Weighted clusters for the spin-1/2 Heisenberg model in a field on the bilayer checkerboard lattice, J = (1, 1, 1), h = 2.5

Spins 1/2 sit on the infinite bilayer checkerboard lattice. Its 2D cell has four sites (A1 to A4), and A2(−1,0) is A2 shifted by (−1,0) cells. Each cell's 14 bonds form three symmetry classes:
class 1, J₁ = 1: A1–A2, A1–A2(−1,0), A1–A2(0,1), A1–A2(−1,1), A3–A4, A3–A4(1,0), A3–A4(0,−1), A3–A4(1,−1) (in a layer, making separate nets)
class 2, J₂ = 1: A1–A1(0,1), A2–A2(1,0), A3–A3(1,0), A4–A4(0,1) (in a layer, making chains)
class 3, J₃ = 1: A1–A4, A2–A3 (rungs, making dimers)
H = Σ J Sᵢ·Sⱼ − h Σ Sᶻᵢ counts each bond once, with h = 2.5 and ħ = 1. Bound the ground-state energy per site, e.

Bounds are rounded outwards (lower ones down, upper ones up). Unless stated otherwise, gaps and percentages come from the printed numbers.

Let c₁, c₂, c₃ be the means of ⟨S·S⟩ over each class and m that of ⟨Sᶻ⟩ over the sites. Then e = 2c₁ + c₂ + 0.5 c₃ − 2.5 m. Let each bond take the field (5/14)|J| from each end. One bond splits by its total Sᶻ, with levels −0.75, 0.25, −3/28, 17/28. Term by term, e ≥ −(7/2) × 0.75 = −2.6250.

Any state bounds e from above. These repeat a unit along the given cell vectors, perhaps with commuting or disjoint gates on top, so that interval arithmetic can evaluate them on the infinite lattice.
optimized unit | repeated by | e ≤
four unentangled spins | (1,0) (0,1) | −0.6875 + 10⁻⁶
four spins with 14 commuting gates exp(−iθSᶻSᶻ), one a bond, in local axes | (1,0) (0,1) | −0.7878
one 16-site cluster | (2,0) (1,−2) | −0.7970
one 16-site cluster joined by four 4-site gates | (2,−2) (1,1) | −0.8216

For Anderson's cluster bound, spread one cell's total couplings, 8 for c₁, 4 for c₂, 2 for c₃ and −10 for m, over the matching terms in a cluster, to make an operator W. Averaged over its symmetry copies, ⟨W⟩ = 4e in the ground state, so e ≥ λ/4 for its lowest eigenvalue λ. The weights can be tuned, and other terms added with weights that cancel over equivalent places, since neither changes that average. These are six of 50 clusters tried with tuned weights, each the best trade-off of bound and simplicity in its size range, except V, picked as a weaker contrast:
I, a class-1 bond with four of its ten neighbours: A1, A2, A1(0,−1), A2(−1,0), A3, A4
II, a tetrahedron with four of its 16 neighbours: A1, A2, A1(0,−1), A2(−1,0), A3, A4, A3(−1,0), A4(0,−1)
III, a class-2 bond with six of its ten neighbours and two further sites: A1, A1(0,1), A2(0,1), A2(−1,1), A4, A4(0,1), A3(0,1), A3(−1,1), A1(0,−1), A1(0,2)
IV, a tetrahedron with seven of its 16 neighbours: A1, A2, A1(0,−1), A2(−1,0), A3(−1,0), A3, A4, A4(0,−1), A2(−2,0), A1(−1,0), A1(−1,−1)
V, a square with eight of its 16 neighbours: A1, A4, A4(0,1), A1(0,1), A2(0,1), A3(0,1), A2(−1,1), A3(−1,1), A1(0,−1), A4(0,−1), A1(0,2), A4(0,2)
VI, a class-3 bond with its twelve neighbours: A1, A4, A1(0,1), A1(0,−1), A4(0,1), A4(0,−1), A2, A3, A2(−1,0), A2(0,1), A3(−1,0), A3(0,1), A2(−1,1), A3(−1,1)

The table has certified lower bounds on e, with the number of free weights in brackets. The gap is from a row's best bound to the best trial state's energy, relative to that energy's magnitude, 0.8216.
cluster | sites | bonds by class | equal weights | tuned weights | added pair terms | added three-site terms | gap | seconds
I | 6 | 5+2+2 | −1.1707 | −1.0129 (5) | −1.0103 (13) | −0.9862 (35) | 20% | 0.4
II | 8 | 8+4+4 | −0.9300 | none free | none free | none free | 13% | 0.5
III | 10 | 8+6+4 | −1.2074 | −0.9300 (10) | −0.9296 (28) | −0.9284 (92) | 13% | 3
IV | 11 | 12+6+4 | −1.0203 | −0.9187 (19) | −0.9085 (61) | not run | 11% | 2
V | 12 | 8+8+6 | −1.3311 | −0.9300 (6) | −0.9295 (18) | −0.9269 (54) | 13% | 7
VI | 14 | 16+8+7 | −0.9618 | −0.8999 (6) | −0.8986 (18) | not run | 9.4% | 9
On VI, tuned weights close 44% of the gap from −0.9618 and added pair terms 0.93%. The 11 sites of IV beat the 12 of V by 0.0184.

Number the sites of VI from 1 to 14. Each row's terms share its weight evenly.
for | terms | equal weight | mean in a ground state of that W | tuned weight
c₁ | 1–7, 1–9, 1–10, 1–13, 2–8, 2–11, 2–12, 2–14 | 4 | −0.213 | 4.82
c₁ | 3–10, 3–13, 4–7, 4–9, 5–12, 5–14, 6–8, 6–11 | 4 | −0.020 | 3.18
c₂ | 1–3, 1–4, 2–5, 2–6 | 2 | −0.213 | 2.41
c₂ | 7–9, 8–11, 10–13, 12–14 | 2 | −0.020 | 1.59
c₃ | 1–2 | 2/7 | −0.136 | 1
c₃ | 3–5, 4–6 | 4/7 | −0.156 | 0.33
c₃ | 7–8, 9–11, 10–12, 13–14 | 8/7 | −0.156 | 0.67
m | 1, 2 | −10/7 | −0.152 | −3.78
m | 3, 4, 5, 6 | −20/7 | 0.275 | −2.07
m | 7, 8, 9, 10, 11, 12, 13, 14 | −40/7 | 0.275 | −4.15
Equal weights let m be −0.152 on site 1 but 0.275 on the equivalent site 7. Tuning gives these two terms the weights −1.9 and −0.52, and both means become 0.199 in a mixture of the tuned W's lowest states. For total Sᶻ = 0, 1, 2, 3, 4, W's lowest levels are −3.2975, −3.5986, −3.5995, −3.5993, −3.5025, and no other sector goes below the least of them. With these rounded weights, interval Cholesky factorization proves W ≥ −3.5996, so e ≥ −0.8999.

That optimum still tells apart operators that the lattice makes equivalent. Added terms equalize the sets (a) and (b) in turn, each the best of up to four tried, using three of the twelve further free weights.
set | added terms | mean just before its turn | weight
(a) | SˣSˣ + SʸSʸ on 1–2 | −0.208 | 0.83
(a) | SˣSˣ + SʸSʸ on 3–5, 4–6 | −0.216 | −0.44
(a) | SˣSˣ + SʸSʸ on 7–8, 9–11, 10–12, 13–14 | −0.216 | −0.39
(b) | SˣSˣ + SʸSʸ on 1–7, 1–9, 1–10, 1–13, 2–8, 2–11, 2–12, 2–14 | −0.095 | −0.5
(b) | SˣSˣ + SʸSʸ on 3–10, 3–13, 4–7, 4–9, 5–12, 5–14, 6–8, 6–11 | −0.087 | 0.5
The ten earlier weights are now 5.15, 2.85, 2.39, 1.61, 0.48, 0.6, 0.92, −3.56, −2.11, −4.33. With this rounding, W ≥ −3.5952, so e ≥ −0.8988, a gain of 0.0011. With unrounded weights, the two steps bring 54% and 46% of the gain. The table's −0.8986 comes from a separate certificate, with all 18 free weights tuned to seven decimals.

The best lower bound is the table's entry for VI with added pair terms, whose certificate isn't printed. So −0.8986 ≤ e ≤ −0.8216, which is 0.1341 to 0.2111 below the unentangled state's −0.6875.
uncertified mean | optimum of cluster VI | best trial state | difference × coefficient in e
c₁ | −0.0987 | −0.1881 | −0.1788
c₂ | −0.0987 | 0.1656 | 0.2643
c₃ | −0.2531 | −0.2535 | −0.0002
m | 0.1904 | 0.1937 | −0.0083
The last column adds up to 0.0770, which is cluster VI's gap.

Retuning cluster IV, without added terms, at other values of h gives these bounds, beside its uncertified means:
h | e ≥ | c₁ | c₂ | c₃ | m
1 | −0.7457 | −0.16 | −0.16 | −0.40 | 0.07
1.5 | −0.7852 | −0.15 | −0.16 | −0.36 | 0.09
2 | −0.8427 | −0.14 | −0.14 | −0.32 | 0.14
3 | −1.0226 | −0.06 | −0.06 | −0.18 | 0.25
3.5 | −1.1527 | −0.05 | −0.05 | −0.16 | 0.26
4.5 | −1.4351 | 0.09 | 0.09 | 0.01 | 0.38
Used as a trial state at another h, the original ground state has energy e + (−m)(h − 2.5), which can't be below that row's bound. Since e ≤ −0.8216, h = 4.5 gives m ≤ (−1.4351 + 0.8216)/(−2) ≤ 0.307 and h = 1 gives m ≥ (−0.7457 + 0.8216)/1.5 ≥ 0.050.